The 4fφ level of NeF¹⁸⁺ at R = 1 bohr

An electron in ℝ³ has H = −½Δ − 10/r_A − 9/r_B in atomic units, with A and B fixed 1 apart. In ξ = r_A+r_B and η = r_B−r_A, 4fφ has axial angular momentum m = 3, no node in ξ and no node in η. We enclose the 4fφ eigenvalue E.

Bounds are rounded outwards (lower ones down, upper ones up). Gaps and percentages come from the printed numbers, unless stated otherwise.

At R = 0 the level is the 4f state of charge 19, at −361/32. At large R, 4fφ becomes A's n = 4 parabolic state with n₁ = 0, n₂ = 0, at −25/8.

With E = −2p², 2r_Ar_B(H−E) splits into
X = −∂(ξ²−1)∂ + 9/(ξ²−1) + p²(ξ²−1) − 19ξ on ξ > 1 and Y = −∂(1−η²)∂ + 9/(1−η²) + p²(1−η²) − η on |η| < 1.
Let α be X's lowest eigenvalue, and β Y's lowest. Both grow with p, and they cancel at the p of 4fφ. So any p and λ with α ≥ λ ≥ −β prove E ≥ −2p², and the reverse inequalities prove the reverse.

For a lower bound take p = 2.16 and λ = −16, and put ν = 19/2p = 475/108 and x = 4.32(ξ−1). Expand in Laguerre functions, f = x^(3/2) e^(−x/2) Σ cₖLₖ⁽³⁾(x), whose squared norms go as the binomials C(k+3,3). X is the diagonal 8.64(k+2) − ν(ν−1) − 19, plus D†D with D = x d/dx + x/2 − 367/108, minus 19.44/(x+8.64). D†D is a sum of squares that link neighbouring k. The last term is −9/4 plus more squares, since f²x/(x+8.64) is the minimum of (f−d)² + xd²/8.64 over a second series d with coefficients dₖ. Dropping the squares that reach k ≥ 2 can only lower X + 16. It leaves a diagonal tail ≥ 14.3 and this form, exact in the proof and rounded here:
−2.916c₀² + 22.90c₁² + (1.898c₀ + 4c₁)² + 2.25(c₀ − d₀)² + 9(c₁ − d₁)² + 1.042(d₀ − d₁)².
Gaussian elimination, here and below on the exact form, gives the pivots 3.29 (d₀), 1.40 (c₀), 9.35 (d₁), 3.88 (c₁). Each negative one counts an eigenvalue under λ, and with no negative pivot, α ≥ −16.

On series Σ (2l+1)uₗPₗ⁽³⁾(η) of associated Legendre functions, Y − 16 has the form Σ C(l+3,6)[(2l+1)(l²+l−17)uₗ² + (l+4)(uₗ−uₗ₊₁)² + 4.6656(l+4)(l+5)(uₗ−uₗ₊₂)²/(2l+3)]. Dropping the squares that reach l ≥ 7 leaves a tail ≥ 39 and this symmetric 4×4 band matrix:
l | diagonal | to l+1 | to l+2 | pivot
3 | 1.030 | −7 | −29.03 | 1.03
4 | 465.8 | −56 | −213.8 | 418
5 | 4341 | −252 | – | 3370
6 | 27766 | – | – | 27613
With no negative pivot, β ≥ 16 and E ≥ −2(2.16)² ≥ −9.34.

For an upper bound keep every square, but set the coefficients with k ≥ 2 or l ≥ 7 to zero, which can only raise α and β. At p = 2.14, λ = −16.1 and ν = 475/107, X + 16.1 gives
−3.298c₀² + 21.05c₁² + (1.939c₀ + 4c₁)² + 4(0.9393c₁)² + 2.25(c₀ − d₀)² + 9(c₁ − d₁)² + 1.051(d₀ − d₁)² + 5.257d₁²,
which is about −1.1 at (d₀, c₀, d₁, c₁) = (4, 6, 0, −1), so α < −16.1. Y − 16.1 gives Σ C(l+3,6)[(2l+1)(l²+l−17.1)uₗ² + (l+4)(uₗ−uₗ₊₁)² + 4.5796(l+4)(l+5)(uₗ−uₗ₊₂)²/(2l+3)], which is about −0.20 at (u₃, u₄, u₅, u₆) = (1, 0, 0, 0). So β < 16.1 and E < −9.15.

Keeping N Laguerre and L Legendre terms, and tuning p, gives these bounds on E. The spreads are the distances between the two bounds on α, and on β, at the true p.
N | L | α spread | β spread | lower | upper | gap/(−E) | time
0 | 0 | – | – | −13.1 | none | – | 7 ms
2 | 2 | 0.1 | 4 | −11.3 | −9.1 | 24% | 7 ms
2 | 4 | 0.1 | 0.005 | −9.252 | −9.208 | 0.48% | 6 ms
3 | 4 | 9×10⁻⁶ | 0.005 | −9.2219 | −9.2199 | 0.022% | 10 ms
3 | 6 | 9×10⁻⁶ | 2×10⁻⁶ | −9.2199895 | −9.2199853 | 4.6×10⁻⁵% | 10 ms
4 | 8 | 1×10⁻⁷ | 3×10⁻¹⁰ | −9.219986474 | −9.219986433 | 4.4×10⁻⁷% | 8 ms
The first row, with no squares, solves 8p + 9.5/p − 90.25/p² = 10.25. With long cuts but one whole group of squares omitted, the bound is −11.3 without p²(1−η²) (23% too low), −10.04 without D†D (8.9% too low), −9.60 without (1−η) (4.1% too low) and −9.53 without the differences of the dₖ (3.4% too low).

Uncertified, the eigenfunctions of X and Y for 4fφ have ⟨ξ⟩ = 2.276, ⟨ξ²⟩ = 5.535, ⟨η⟩ = 0.033 and ⟨η²⟩ = 0.122. So ⟨1/r_A⟩ = 2(2.276 + 0.033)/(5.535 − 0.122) = 0.853, ⟨1/r_B⟩ = 2(2.276 − 0.033)/(5.535 − 0.122) = 0.829. Their unrounded values give ⟨−½Δ⟩ = 6.77 and, by the virial theorem, dE/dR = 2.4.

Going through the united atom's n = 4 shell, cuts that reach a gap of 0.01% before rounding give:
level | ξ, η nodes | p | N | L | E
4sσ | 3, 0 | 1.8 | 6 | 5 | [−6.7802, −6.7796]
4pσ | 2, 1 | 2.2 | 5 | 6 | [−9.8307, −9.8305]
4pπ | 2, 0 | 2.0 | 5 | 5 | [−7.6087, −7.6085]
4dσ | 1, 2 | 2.6 | 4 | 7 | [−13.233, −13.231]
4dπ | 1, 1 | 2.3 | 4 | 6 | [−10.440, −10.439]
4dδ | 1, 0 | 2.1 | 4 | 5 | [−8.4631, −8.4629]
4fσ | 0, 3 | 2.9 | 3 | 8 | [−16.367, −16.366]
4fπ | 0, 2 | 2.5 | 3 | 7 | [−12.736, −12.735]
4fδ | 0, 1 | 2.3 | 3 | 6 | [−10.683, −10.682]
4fφ | 0, 0 | 2.1 | 3 | 5 | [−9.2200, −9.2199]
This proves 4fσ < 4dσ < 4fπ < 4fδ < 4dπ < 4pσ < 4fφ < 4dδ < 4pπ < 4sσ.